Two protons and three neutrons in the 0d5/2 shell with a schematic force: bounds on the lowest I = 11/2, T = 1/2 level

Two protons and three neutrons occupy one j = 5/2 orbit, a finite basis of 12 states. In MeV,
H = −n₀ − n₁ + n₂ + n₃ + n₄,
where n_J counts the pairs of angular momentum J = 0, …, 5 (isospin 1 for even J, 0 for odd). Bound E, the lowest of the three levels with total spin I = 11/2 and isospin T = 1/2.

Bounds are rounded outwards (lower ones down, upper ones up). Gaps and percentages come from the printed numbers.

⟨H⟩ depends only on the mean n_J ≥ 0, so minimizing it under any conditions that every state obeys bounds E from below. There are 5·4/2 = 10 pairs, so E ≥ 10·(−1) = −10. Written as a sum over pairs, T² fixes Y = n₀ + n₂ + n₄ at T(T + 1)/2 + 3·5·3/8 = 6. Likewise I² fixes X = 2 n₁ + 6 n₂ + 12 n₃ + 20 n₄ + 30 n₅ at I(I + 1) + 5·3·j(j + 1) = 143/4 + 525/4 = 167. These sum rules give −1.30, at n₀ = 73/20, n₄ = 47/20 and n₅ = 4.

The square of the rank-k multipole operator (k = 2, …, 5) can't be negative. Recoupled into pairs, it is G_k = 5 + 2 Σ R_k(J) n_J ≥ 0, with R_k(J) = −6(−1)^J{5/2 5/2 J; 5/2 5/2 k} (a 6j symbol). The isovector one (k ≥ 1) is G′_k = 15 + 2 (Σ_(J even) − 3 Σ_(J odd)) R_k(J) n_J ≥ 0. The SO(5) quasi-spin Casimir gives n₀ = [(5 − v)(13 − v)/4 + t(t + 1) − 3/4]/6 at seniority v and reduced isospin t. State counting allows (v, t) = (3, 1/2) and (5, 1/2), with n₀ = 5/6 and 0, so n₀ ≤ 5/6.

Of these 10 inequalities the minimum violates four. Each step imposes the violated one that raises the bound most. Bounds come from the unrounded minima.
1. Imposing n₀ ≤ 5/6 gives E ≥ 2.32, at n₀ = 5/6, n₁ = 169/84, n₄ = 31/6 and n₅ = 167/84. In its place, G₃ (which was −3.5) would give 0.64, G′₁ (which was −8.8) would give −0.07 and G₅ (which was −2.4) would give −0.27.
2. G₃ = 5 − (210 n₀ + 66 n₁ − 87 n₂ − 79 n₃ + 95 n₄ − 25 n₅)/105 is −2.13 there. Imposing G₃ ≥ 0 gives E ≥ 2.81, at n₀ = 5/6, n₁ ≈ 1.52, n₂ ≈ 0.984, n₄ ≈ 4.18 and n₅ ≈ 2.48. In its place, G′₂ (which was −0.69) would give 2.48.
Now all 10 hold. The linear program's multipliers give a certificate, in which no term after the first is negative in this sector. Using Σ n_J = 10,
H = 7681/2730 + (127/91) n₃ + (107/91) (5/6 − n₀) + (3/13) G₃ + (141/91) (Y − 6) + (1/35) (X − 167) ≥ 7681/2730.
Leaving out one group at a time, the linear program falls to 1.62 without seniority and to 2.48 without the odd-rank G_k, and can spare the G′_k or the even-rank G_k.

Trial states in this sector bound E from above. One of greatest G₂, with n_J ≈ 0.61, 0.73, 1.89, 0.77, 3.50, 2.50, gives E ≤ 4.82. The best I = 11/2, T = 1/2 vector in 9 determinants (7 ms), with n_J ≈ 0.64, 0.79, 1.72, 0.77, 3.64, 2.43, gives E ≤ 4.71. The best vector's excess of 1.90 MeV over 2.81 comes from the certificate's terms (multiplier times value in the unrounded state), led by (127/91)·0.773 for n₃ (57%), (3/13)·2.52 for G₃ (31%) and (107/91)·0.196 for (5/6 − n₀) (12%).

For O of the form a†a†a† (T1) or a†a†a (T2), the three-body terms of O†O + OO† ≥ 0 cancel, which leaves 25 matrix conditions on the n_J, of size ≤ 6. Step 2 violates eight, above all T2 at rank 1/2 and isospin 1/2. That one implies −64 n₀ − 121 n₁ + 147 n₂ + 249 n₃ − 60 n₄ + n₅ ≥ 0, where step 2 has −341, and this cut alone gives 3.44. With all 25, a minimum (uncertified) has n_J ≈ 0.83, 0.84, 1.97, 0.29, 3.20, 2.87.
conditions | E ≥ | gap | time
sum rules | −1.30 | 481% | <1 ms
linear program | 2.81 | 152% | 1 ms
+ T1 | 3.57 | 91% | 20 ms
+ T2 | 3.77 | 75% | 40 ms
Gaps to the upper bound are shares of the 1.25 MeV of binding below 5.96, the mean energy of all T = 1/2 states. So 3.77 ≤ E ≤ 4.71 MeV, with the lower bound from the T2 row, whose own certificate isn't printed.

Adding ⟨H⟩ ≤ 4.71 and extremizing each n_J encloses its mean in the true lowest state.
J | linear program | + T1, T2
0 | 0.00 to 0.84 | 0.27 to 0.84
1 | 0.26 to 2.00 | 0.38 to 1.10
2 | 0.31 to 3.42 | 1.08 to 2.54
3 | 0.00 to 1.36 | 0.27 to 1.13
4 | 2.28 to 5.53 | 2.88 to 4.12
5 | 1.39 to 3.32 | 2.12 to 2.91